# Selected configuration interaction with a rigorous bound on everything left out: one C–C π bond and one C–H σ bond of methylenecyclobutane with its H6–C1–C2–C3 dihedral at 0°

Methylenecyclobutane (C₅H₈, SMILES C=C1CCC1, with its heavy atoms numbered from the left), with its H6–C1–C2–C3 dihedral at 0°. Bond lengths in Å: C1–C2 1.32; C1–H6 1.08. We keep 4 electrons in 4 localized RHF/6-31G orbitals, and freeze the other 34. Filled in the mean field: 1 = σ(C1–H6), 2 = π(C1–C2). Empty: 3 = π*(C1–C2), 4 = σ*(C1–H6). The exchange integrals (pq|pq) listed below are rounded up, to keep the repulsion positive.

H = Σ h_pq E_pq + ½ Σ (pq|rs) (E_pq E_rs − δ_qr E_ps), where E_pq = a†_p↑ a_q↑ + a†_p↓ a_q↓. It is defined by these rounded integrals, in millihartree, with h_pq = h_qp and (pq|rs) = (qp|rs) = (rs|pq). Any others are zero.
h11 = −2088, h22 = −1557, h33 = −1238, h44 = −1185, h14 = −142, h23 = −198
(11|11) = 687, (11|22) = 378, (11|33) = 387, (11|44) = 642, (22|22) = 453, (22|33) = 466, (22|44) = 377, (33|33) = 508, (33|44) = 387, (44|44) = 649
(12|12) = 20, (13|13) = 24, (14|14) = 159, (23|23) = 139, (24|24) = 14, (34|34) = 17
(11|14) = 2, (11|23) = 108, (22|14) = 77, (22|23) = 3, (33|14) = 84, (33|23) = −19, (44|14) = −9, (44|23) = 106
(12|13) = 21, (12|24) = 14, (12|34) = 16, (13|24) = 15, (13|34) = 17, (14|23) = 36, (24|34) = 14

Proved bounds are rounded outwards, and the gaps between them come from the printed numbers. Means, estimates and other approximate numbers below are rounded one at a time, so a list of them can miss its exact total in the last digit, and one that shows as zero may just be small.

Let E be the lowest energy of 4 electrons with total spin 0. Diagonalizing H among a few configurations gives an upper bound, and second-order perturbation theory estimates what the others add. The aim is to turn that estimate into a lower bound, without using any matrix element between two of the others. Write n1 = E_11, T12 = E_12 + E_21 and so on.

## A cheap bound that depends only on the occupations

Let δn = n − (2, 2, 0, 0), and let X_pq be δn_p for p = q and T_pq for p < q. Let W = ½ Σ (pq|rs) X_pq X_rs, summed over p ≤ q and r ≤ s. Then H − W is a one-electron operator, which is h plus the mean field's Hartree potential, less its Hartree energy and the self-interaction ½ Σ (pr|rq) E_pq:
H − W = −5014 − 403 δn1 − 208 δn2 + 124 δn3 + 433.5 δn4 + 4 T14 + 14.5 T23
Completing the square on each T in W leaves a screened repulsion between the δn alone. Rounded, with its diagonal lowered until an exact Cholesky factorization shows that W − W′ is a sum of squares, it is
W′ = 299 δn1² + 206.5 δn2² + 226 δn3² + 279 δn4² + 389 δn1 δn2 + 417 δn1 δn3 + 553 δn1 δn4 + 421 δn2 δn3 + 393 δn2 δn4 + 423 δn3 δn4
Squaring a_p ± a_q and its adjoint shows that ±T_pq is at most n_p + n_q, at most 4 − n_p − n_q, and so at most 2. Bound each T in H − W by the first of these if the mean field puts fewer than two electrons in p and q, by the second if it puts more, and otherwise by 2. Then H ≥ M, where
M = −5051 − 403 δn1 − 208 δn2 + 124 δn3 + 433.5 δn4 + W′

From here on, write the occupations in a row, and measure energies from that of the mean-field determinant 2200, which is −4678. M is −373 there, so it is a poor bound by itself. But it is positive for most occupations, and only two of the 19 ways to occupy the orbitals with this spin have M ≤ 0:
2200: −373, 2110: −29.5

## Completing the square on the coupling

Let P project on some chosen occupations, with all their spin couplings, and Q on the rest. Take an energy L below the M of all the rest, and let D = Q (M − L) Q and C = Q H P. Then
H − L = (D + C)† D⁻¹ (D + C) + Q (H − M) Q + [P (H − L) P − C† D⁻¹ C].
The first two terms are nonnegative, so E ≥ L whenever the small matrix in brackets is. That matrix is second-order perturbation theory, with M in its denominators in place of the true energies. In each round below, the matrix in brackets was checked to be positive in exact arithmetic, and the upper bound, which is the lowest eigenvalue of PHP rounded up, was checked too. We stop if the two bounds differ by less than 1 millihartree plus 12% of the upper bound's size. Start with P as the occupations just listed.

## Round 1

P has two states. The upper bound is 0.0, and the highest L that works is −69.9. The lowest eigenvector x of the matrix in brackets has its main weights of about 1.00 on 2200.
For the main occupations outside P, the table shows the length v of the part of Hx that has them, the mean energy H̄ of that part, and how much it lowers the energy of x in perturbation theory and in the bound. The table has up to ten of them, those for which its last column is largest.

| occupations | v | H̄ | M | v²/(H̄ − L) | v²/(M − L) |
| --- | --- | --- | --- | --- | --- |
| 2020 | 139.6 | 721 | 337 | 24.6 | 47.9 |
| 2002 | 13.6 | 1718 | 1280 | 0.1 | 0.1 |
| 1201 | 1.1 | 1021 | 488.5 | 0.0 | 0.0 |
| 1111 | 62.5 | 1417 | 834 | 2.6 | 4.3 |
| 1021 | 1.1 | 1745 | 1202.5 | 0.0 | 0.0 |
| 0220 | 24.6 | 1635 | 1113 | 0.4 | 0.5 |
| 0202 | 159.0 | 1776 | 1400 | 13.7 | 17.2 |
| 0112 | 3.1 | 2264 | 1747.5 | 0.0 | 0.0 |

Summed over everything outside P, with unrounded values, the energy of x is lowered by about 41.4 in perturbation theory and by 70.0 in the bound.
In the table, the difference is largest for 2020, so move that into P.

## Round 2

P has three states. The upper bound is −25.9, and the highest L that works is −47.2. The lowest eigenvector x of the matrix in brackets has its main weights of about 0.97 on 2200 and 0.03 on 2020.

| occupations | v | H̄ | M | v²/(H̄ − L) | v²/(M − L) |
| --- | --- | --- | --- | --- | --- |
| 2002 | 10.5 | 1718 | 1280 | 0.1 | 0.1 |
| 1201 | 0.6 | 1021 | 488.5 | 0.0 | 0.0 |
| 1111 | 55.2 | 1348 | 834 | 2.2 | 3.5 |
| 1021 | 3.4 | 1745 | 1202.5 | 0.0 | 0.0 |
| 0220 | 20.4 | 1635 | 1113 | 0.2 | 0.4 |
| 0202 | 156.4 | 1776 | 1400 | 13.4 | 16.9 |
| 0112 | 1.7 | 2264 | 1747.5 | 0.0 | 0.0 |
| 0022 | 28.3 | 2503 | 2118 | 0.3 | 0.4 |

Summed over everything outside P, with unrounded values, the energy of x is lowered by about 16.2 in perturbation theory and by 21.2 in the bound.
In the table, the difference is largest for 1111 and 0202, so move those into P.

## Round 3

P has six states. The upper bound is −41.5, and the highest L that works is −42.8. The lowest eigenvector x of the matrix in brackets has its main weights of about 0.96 on 2200 and 0.03 on 2020.

Summed over everything outside P, with unrounded values, the energy of x is lowered by about 1.0 in perturbation theory and by 1.3 in the bound.
The two bounds are now close, so stop here.

## Result

So −4720.8 ≤ E ≤ −4719.5 is proved for this Hamiltonian. The window is 1.3 millihartree wide, against the 41.5 by which the upper bound lies below the mean-field determinant. Diagonalizing in floating point gives E ≈ −4720.5, which isn't part of the proof.

# The same method for one C–C π bond and one C–H σ bond of methylenecyclobutane with its H6–C1–C2–C3 dihedral at 50°

Methylenecyclobutane (C₅H₈, SMILES C=C1CCC1, with its heavy atoms numbered from the left), turned about its C1–C2 bond so that the dihedral H6–C1–C2–C3 is 50° (from 0°). Bond lengths in Å: C1–C2 1.32; C1–H6 1.08. We keep 4 electrons in 4 localized RHF/6-31G orbitals, and freeze the other 34. Filled in the mean field: 1 = σ(C1–H6), 2 = π(C1–C2). Empty: 3 = π*(C1–C2), 4 = σ*(C1–H6). The exchange integrals (pq|pq) listed below are rounded up, to keep the repulsion positive.

H = Σ h_pq E_pq + ½ Σ (pq|rs) (E_pq E_rs − δ_qr E_ps), where E_pq = a†_p↑ a_q↑ + a†_p↓ a_q↓. It is defined by these rounded integrals, in units of 5 millihartree, with h_pq = h_qp and (pq|rs) = (qp|rs) = (rs|pq). Any others are zero.
h11 = −417, h22 = −309, h33 = −246, h44 = −238, h12 = 10, h13 = 4, h14 = −28, h23 = −40, h24 = 1, h34 = −11
(11|11) = 137, (11|22) = 76, (11|33) = 77, (11|44) = 128, (22|22) = 90, (22|33) = 93, (22|44) = 76, (33|33) = 102, (33|44) = 77, (44|44) = 130
(12|12) = 5, (13|13) = 5, (14|14) = 32, (23|23) = 28, (24|24) = 3, (34|34) = 4
(11|12) = −1, (11|13) = −3, (11|14) = 1, (11|23) = 21, (11|24) = 1, (11|34) = −1, (22|12) = −1, (22|14) = 15, (22|23) = 1, (22|24) = −1, (22|34) = −1, (33|12) = −1, (33|13) = −1, (33|14) = 16, (33|23) = −5, (33|24) = −1, (33|34) = −1, (44|12) = −1, (44|13) = −2, (44|14) = −2, (44|23) = 21, (44|34) = −1
(12|13) = 4, (12|14) = 1, (12|24) = 3, (12|34) = 3, (13|14) = 1, (13|23) = −1, (13|24) = 3, (13|34) = 3, (14|23) = 7, (24|34) = 3

Let E be the lowest energy of 4 electrons with total spin 0.

## A cheap bound that depends only on the occupations

Let δn = n − (2, 2, 0, 0), and let X_pq be δn_p for p = q and T_pq for p < q. Let W = ½ Σ (pq|rs) X_pq X_rs, summed over p ≤ q and r ≤ s. Then H − W is a one-electron operator, which is h plus the mean field's Hartree potential, less its Hartree energy and the self-interaction ½ Σ (pr|rq) E_pq:
H − W = −999 − 80.5 δn1 − 40 δn2 + 24.5 δn3 + 85.5 δn4 + 7.5 T12 + 1.5 T14 + 2.5 T23 + T24 − 14.5 T34
Completing the square on each T in W leaves a screened repulsion between the δn alone. Rounded, with its diagonal lowered until an exact Cholesky factorization shows that W − W′ is a sum of squares, it is
W′ = 55 δn1² + 40.5 δn2² + 45 δn3² + 55 δn4² + 78 δn1 δn2 + 82 δn1 δn3 + 108 δn1 δn4 + 85 δn2 δn3 + 79 δn2 δn4 + 84 δn3 δn4
Squaring a_p ± a_q and its adjoint shows that ±T_pq is at most n_p + n_q, at most 4 − n_p − n_q, and so at most 2. Bound each T in H − W by the first of these if the mean field puts fewer than two electrons in p and q, by the second if it puts more, and otherwise by 2. Then H ≥ M, where
M = −1009 − 73 δn1 − 32.5 δn2 + 10 δn3 + 71 δn4 + W′

From here on, write the occupations in a row, and measure energies from that of the mean-field determinant 2200, which is −931. M is −78 there, so it is a poor bound by itself. But it is positive for most occupations, and only two of the 19 ways to occupy the orbitals with this spin have M ≤ 0:
2200: −78, 2110: −35

## Completing the square on the coupling

In each round below, the matrix in brackets was checked to be positive in exact arithmetic, and the upper bound, which is the lowest eigenvalue of PHP rounded up, was checked too. Start with P as the occupations just listed.

## Round 1

P has two states. The upper bound is −0.02, and the highest L that works is −27.44. The lowest eigenvector x of the matrix in brackets has its main weights of about 1.00 on 2200.

| occupations | v | H̄ | M | v²/(H̄ − L) | v²/(M − L) |
| --- | --- | --- | --- | --- | --- |
| 2101 | 2.33 | 137.0 | 42 | 0.03 | 0.08 |
| 2020 | 28.55 | 142.0 | 9 | 4.81 | 22.37 |
| 2002 | 2.74 | 336.0 | 195 | 0.02 | 0.03 |
| 1210 | 1.96 | 127.0 | 23 | 0.02 | 0.08 |
| 1120 | 1.41 | 203.0 | 67 | 0.01 | 0.02 |
| 1111 | 12.06 | 281.1 | 112 | 0.47 | 1.04 |
| 0220 | 5.34 | 329.0 | 160 | 0.08 | 0.15 |
| 0211 | 1.47 | 307.0 | 173 | 0.01 | 0.01 |
| 0202 | 31.94 | 355.0 | 218 | 2.67 | 4.16 |
| 0112 | 1.95 | 450.0 | 263 | 0.01 | 0.01 |

Summed over everything outside P, with unrounded values, the energy of x is lowered by about 8.14 in perturbation theory and by 27.96 in the bound.
In the table, the difference is largest for 2020, so move that into P.

## Round 2

P has three states. The upper bound is −5.32, and the highest L that works is −11.08. The lowest eigenvector x of the matrix in brackets has its main weights of about 0.97 on 2200 and 0.03 on 2020.

| occupations | v | H̄ | M | v²/(H̄ − L) | v²/(M − L) |
| --- | --- | --- | --- | --- | --- |
| 2101 | 1.58 | 137.0 | 42 | 0.02 | 0.05 |
| 2011 | 3.94 | 204.0 | 86 | 0.07 | 0.16 |
| 2002 | 2.15 | 336.0 | 195 | 0.01 | 0.02 |
| 1210 | 1.50 | 127.0 | 23 | 0.02 | 0.07 |
| 1120 | 0.72 | 203.0 | 67 | 0.00 | 0.01 |
| 1111 | 10.64 | 266.8 | 112 | 0.41 | 0.92 |
| 0220 | 4.05 | 329.0 | 160 | 0.05 | 0.10 |
| 0211 | 1.40 | 307.0 | 173 | 0.01 | 0.01 |
| 0202 | 31.44 | 355.0 | 218 | 2.70 | 4.31 |
| 0022 | 5.96 | 495.0 | 309 | 0.07 | 0.11 |

Summed over everything outside P, with unrounded values, the energy of x is lowered by about 3.35 in perturbation theory and by 5.76 in the bound.
In the table, the difference is largest for 1111 and 0202, so move those into P.

## Round 3

P has six states. The upper bound is −8.44, and the highest L that works is −9.27. The lowest eigenvector x of the matrix in brackets has its main weights of about 0.95 on 2200 and 0.04 on 2020.

Summed over everything outside P, with unrounded values, the energy of x is lowered by about 0.43 in perturbation theory and by 0.87 in the bound.
The two bounds are now close, so stop here.

## Result

So −940.27 ≤ E ≤ −939.44 is proved for this Hamiltonian. The window is 0.83 wide (about 4.2 millihartree), against the 8.44 by which the upper bound lies below the mean-field determinant. Diagonalizing in floating point gives E ≈ −939.85, which isn't part of the proof.

# The same method for one C–C π bond and one C–H σ bond of methylenecyclobutane with its H6–C1–C2–C3 dihedral at 85°

Methylenecyclobutane (C₅H₈, SMILES C=C1CCC1, with its heavy atoms numbered from the left), turned about its C1–C2 bond so that the dihedral H6–C1–C2–C3 is 85° (from 0°). Bond lengths in Å: C1–C2 1.32; C1–H6 1.08. We keep 4 electrons in 4 localized RHF/6-31G orbitals, and freeze the other 34. Filled in the mean field: 1 = σ(C1–H6), 2 = π(C1–C2). Empty: 3 = π*(C1–C2), 4 = σ*(C1–H6). The exchange integrals (pq|pq) listed below are rounded up, to keep the repulsion positive.

H = Σ h_pq E_pq + ½ Σ (pq|rs) (E_pq E_rs − δ_qr E_ps), where E_pq = a†_p↑ a_q↑ + a†_p↓ a_q↓. It is defined by these rounded integrals, in millihartree, with h_pq = h_qp and (pq|rs) = (qp|rs) = (rs|pq). Any others are zero.
h11 = −2084, h22 = −1512, h33 = −1207, h44 = −1204, h12 = 58, h13 = 52, h14 = −144, h23 = −204, h24 = 3, h34 = −84
(11|11) = 675, (11|22) = 396, (11|33) = 363, (11|44) = 637, (22|22) = 441, (22|33) = 444, (22|44) = 392, (33|33) = 513, (33|44) = 361, (44|44) = 648
(12|12) = 26, (13|13) = 22, (14|14) = 158, (23|23) = 119, (24|24) = 16, (34|34) = 14
(11|12) = 1, (11|13) = −38, (11|14) = 3, (11|23) = 97, (11|24) = 4, (11|34) = −12, (22|12) = −5, (22|13) = −3, (22|14) = 79, (22|23) = 28, (22|24) = −4, (22|34) = −11, (33|12) = −11, (33|13) = 3, (33|14) = 73, (33|23) = −45, (33|24) = −5, (33|34) = −13, (44|12) = 1, (44|13) = −34, (44|14) = −14, (44|23) = 96, (44|24) = 2, (44|34) = −13
(12|13) = 18, (12|14) = 8, (12|23) = 7, (12|24) = 17, (12|34) = 13, (13|14) = 4, (13|23) = −16, (13|24) = 12, (13|34) = 13, (14|23) = 31, (14|24) = 3, (14|34) = −11, (23|24) = 1, (23|34) = −6, (24|34) = 12

Let E be the lowest energy of 4 electrons with total spin 0.

## A cheap bound that depends only on the occupations

Let δn = n − (2, 2, 0, 0), and let X_pq be δn_p for p = q and T_pq for p < q. Let W = ½ Σ (pq|rs) X_pq X_rs, summed over p ≤ q and r ≤ s. Then H − W is a one-electron operator, which is h plus the mean field's Hartree potential, less its Hartree energy and the self-interaction ½ Σ (pr|rq) E_pq:
H − W = −4859 − 382.5 δn1 − 139 δn2 + 73 δn3 + 436 δn4 + 58.5 T12 − 10.5 T13 + 10.5 T14 + 39.5 T23 + 3 T24 − 119.5 T34
Completing the square on each T in W leaves a screened repulsion between the δn alone. Rounded, with its diagonal lowered until an exact Cholesky factorization shows that W − W′ is a sum of squares, it is
W′ = 255 δn1² + 195 δn2² + 214 δn3² + 252 δn4² + 395 δn1 δn2 + 412 δn1 δn3 + 488 δn1 δn4 + 403 δn2 δn3 + 394 δn2 δn4 + 412 δn3 δn4
Squaring a_p ± a_q and its adjoint shows that ±T_pq is at most n_p + n_q, at most 4 − n_p − n_q, and so at most 2. Bound each T in H − W by the first of these if the mean field puts fewer than two electrons in p and q, by the second if it puts more, and otherwise by 2. Then H ≥ M, where
M = −4986 − 324 δn1 − 80.5 δn2 − 46.5 δn3 + 316.5 δn4 + W′

From here on, write the occupations in a row, and measure energies from that of the mean-field determinant 2200, which is −4544. M is −442 there, so it is a poor bound by itself. But it is positive for most occupations, and only five of the 19 ways to occupy the orbitals with this spin have M ≤ 0:
2200: −442, 2110: −402, 2020: −350, 1210: −107.5, 1120: −59.5

## Completing the square on the coupling

In each round below, the matrix in brackets was checked to be positive in exact arithmetic, and the upper bound, which is the lowest eigenvalue of PHP rounded up, was checked too. Start with P as the occupations just listed.

## Round 1

P has five states. The upper bound is −25.5, and the highest L that works is −80.3. The lowest eigenvector x of the matrix in brackets has its main weights of about 0.83 on 2200, 0.04 on 2110 and 0.13 on 2020.

| occupations | v | H̄ | M | v²/(H̄ − L) | v²/(M − L) |
| --- | --- | --- | --- | --- | --- |
| 2101 | 24.1 | 625 | 8 | 0.8 | 6.6 |
| 2011 | 67.5 | 835 | 53 | 5.0 | 34.2 |
| 2002 | 6.3 | 1523 | 564 | 0.0 | 0.1 |
| 1111 | 48.2 | 1120 | 258.5 | 1.9 | 6.9 |
| 1021 | 5.1 | 1562 | 311.5 | 0.0 | 0.1 |
| 1012 | 6.3 | 1702 | 730.5 | 0.0 | 0.0 |
| 0220 | 15.6 | 1598 | 341 | 0.1 | 0.6 |
| 0202 | 144.8 | 1737 | 915 | 11.5 | 21.1 |
| 0112 | 29.8 | 2104 | 957 | 0.4 | 0.9 |
| 0022 | 56.4 | 2299 | 1011 | 1.3 | 2.9 |

Summed over everything outside P, with unrounded values, the energy of x is lowered by about 21.3 in perturbation theory and by 73.3 in the bound.
In the table, the difference is largest for 2011 and 0202, so move those into P.

## Round 2

P has seven states. The upper bound is −40.7, and the highest L that works is −53.9. The lowest eigenvector x of the matrix in brackets has its main weights of about 0.90 on 2200, 0.03 on 2110 and 0.06 on 2020.

| occupations | v | H̄ | M | v²/(H̄ − L) | v²/(M − L) |
| --- | --- | --- | --- | --- | --- |
| 2101 | 18.2 | 625 | 8 | 0.5 | 5.4 |
| 2002 | 14.1 | 1523 | 564 | 0.1 | 0.3 |
| 1111 | 50.4 | 1133 | 258.5 | 2.1 | 8.1 |
| 1102 | 11.6 | 1494 | 684.5 | 0.1 | 0.2 |
| 1021 | 5.2 | 1562 | 311.5 | 0.0 | 0.1 |
| 1012 | 9.3 | 1702 | 730.5 | 0.0 | 0.1 |
| 0220 | 18.0 | 1598 | 341 | 0.2 | 0.8 |
| 0211 | 18.8 | 1462 | 574 | 0.2 | 0.6 |
| 0112 | 26.3 | 2104 | 957 | 0.3 | 0.7 |
| 0022 | 47.8 | 2299 | 1011 | 1.0 | 2.1 |

Summed over everything outside P, with unrounded values, the energy of x is lowered by about 4.6 in perturbation theory and by 18.4 in the bound.
In the table, the difference is largest for 2101 and 1111, so move those into P.

## Round 3

P has ten states. The upper bound is −42.7, and the highest L that works is −47.9. The lowest eigenvector x of the matrix in brackets has its main weights of about 0.93 on 2200 and 0.05 on 2020.

Summed over everything outside P, with unrounded values, the energy of x is lowered by about 2.3 in perturbation theory and by 5.5 in the bound.
The two bounds are now close, so stop here.

## Result

So −4591.9 ≤ E ≤ −4586.7 is proved for this Hamiltonian. The window is 5.2 millihartree wide, against the 42.7 by which the upper bound lies below the mean-field determinant. Diagonalizing in floating point gives E ≈ −4588.9, which isn't part of the proof.